Three proposed lower bounds for one electron and charges 3 and 3/2 at R = 0.6

In atomic units and in the continuum, h = −∇²/2 − 3/r₁ − 3/(2r₂), with the centres fixed 0.6 apart. E is its lowest level.
Test these claims.
(a) Each centre binds the electron by at most its own 1s energy, so E ≥ −9/2 − 9/8.
(b) By Teller's theorem the total energy, with the repulsion (9/2)/0.6, is at least that of the separated parts, so E ≥ −9/2 − (9/2)/0.6.
(c) The first atom has at least −9/2, and by Newton's theorem its cloud feels at most (3/2)/0.6 from the other centre, so E ≥ −9/2 − (3/2)/0.6.

Final and intermediate bounds are rounded outwards (lower ones down, upper ones up), with their coefficients and those of P rounded in the safe direction. The gap comes from the printed bounds.

1. A bound that holds. Put ξ = (r₁ + r₂)/0.6, η = (r₂ − r₁)/0.6, x = (1 − η)/2 and ψ = (ξ + c)^σ·e^(βη − pξ)P(x), with σ = 2.7/(2p) − 1. Then hψ/ψ + 2p²/0.6² = (GP/P − f)/(2r₁r₂), where y = 1/(ξ + c),
f = σ[2pc + σ + 1 − 2(p(c² − 1) + cσ)y + (σ − 1)(c² − 1)y²] and GP = x(1 − x)(4(p² − β²)P + 4βP′ − P″) + (1 − 2x)((2β − 0.9)P − P′).
By Barta's inequality, P > 0 and GP ≥ P·max f prove that h is at least −2p²/R², with R the distance between the centres. P comes from the power series, and a polynomial is nonnegative on [0, 1] if its coefficients' running sums are.
At p = 1.13, σ = 2.7/2.26 − 1 ≈ 0.19469, and c = 0.9 gives f ≤ 0.629 + 0.016y + 0.030y² ≤ 0.646 for 0 < y ≤ 1/1.9.
With β = 0.4, P = 1 − 0.746x + 0.634x² − 0.155x³ + 0.111x⁴ has GP − 0.646P = 0.002516x − 0.0011936x² − 0.001082x³ + 0.0356576x⁴ + 0.5001816x⁵ − 0.4959036x⁶, with running sums 0, 0.002516, 0.0013224, 0.0002404, 0.035898, 0.5360796, 0.040176.
So E ≥ −2·1.13²/0.6² ≥ −7.094.

2. A trial state. Take e^(−1.06ξ)Y with Y = 1 + 0.6η + 0.3η². The volume element is (ξ² − η²)dξ dη. So for charges Z₁ and Z₂ and a decay rate w in ξ, ⟨h⟩ = 2⟨w²(ξ² − 1) + (1 − η²)Y′²/Y² − R(Z₁ + Z₂)ξ − R(Z₁ − Z₂)η⟩/(R²⟨ξ² − η²⟩), with separate averages over ξ and η. The weight e^(−2.12ξ) on ξ > 1 gives ⟨ξ⟩ = 78/53 and ⟨ξ²⟩ = 6709/2809. Also
Y² = 1 + 1.2η + 0.96η² + 0.36η³ + 0.09η⁴ and (1 − η²)Y′² = 0.36 + 0.72η − 0.72η³ − 0.36η⁴.
The weight Y² has mean 1.338 on |η| < 1, and gives ⟨η⟩ = 236/669, ⟨η²⟩ = 5651/14049 and ⟨(1 − η²)Y′²/Y²⟩ = 48/223. So
⟨h⟩ ≈ 2(1.06²·1.3884 + 0.21525 − 2.7·1.4717 − 0.9·0.35277)/(0.6²(2.3884 − 0.40224)), and ⟨h⟩ ≤ −7.037.

3. The claims.
(a) comes to −5.625, and is false: the trial state lies at least 1.412 below it. Each 1s energy uses the whole kinetic energy, and h has it only once.
(b) comes to −12. That's true, as E ≥ −7.094, but the argument fails. Teller's theorem is about the Thomas–Fermi functional, not the Schrödinger equation.
(c) comes to −7, and is false: the trial state lies at least 0.037 below it. Newton's theorem needs a spherical cloud, and the electron can move towards the other centre.

Result: −7.094 ≤ E ≤ −7.037. The gap is 0.81% of the trial state's total binding, 7.037.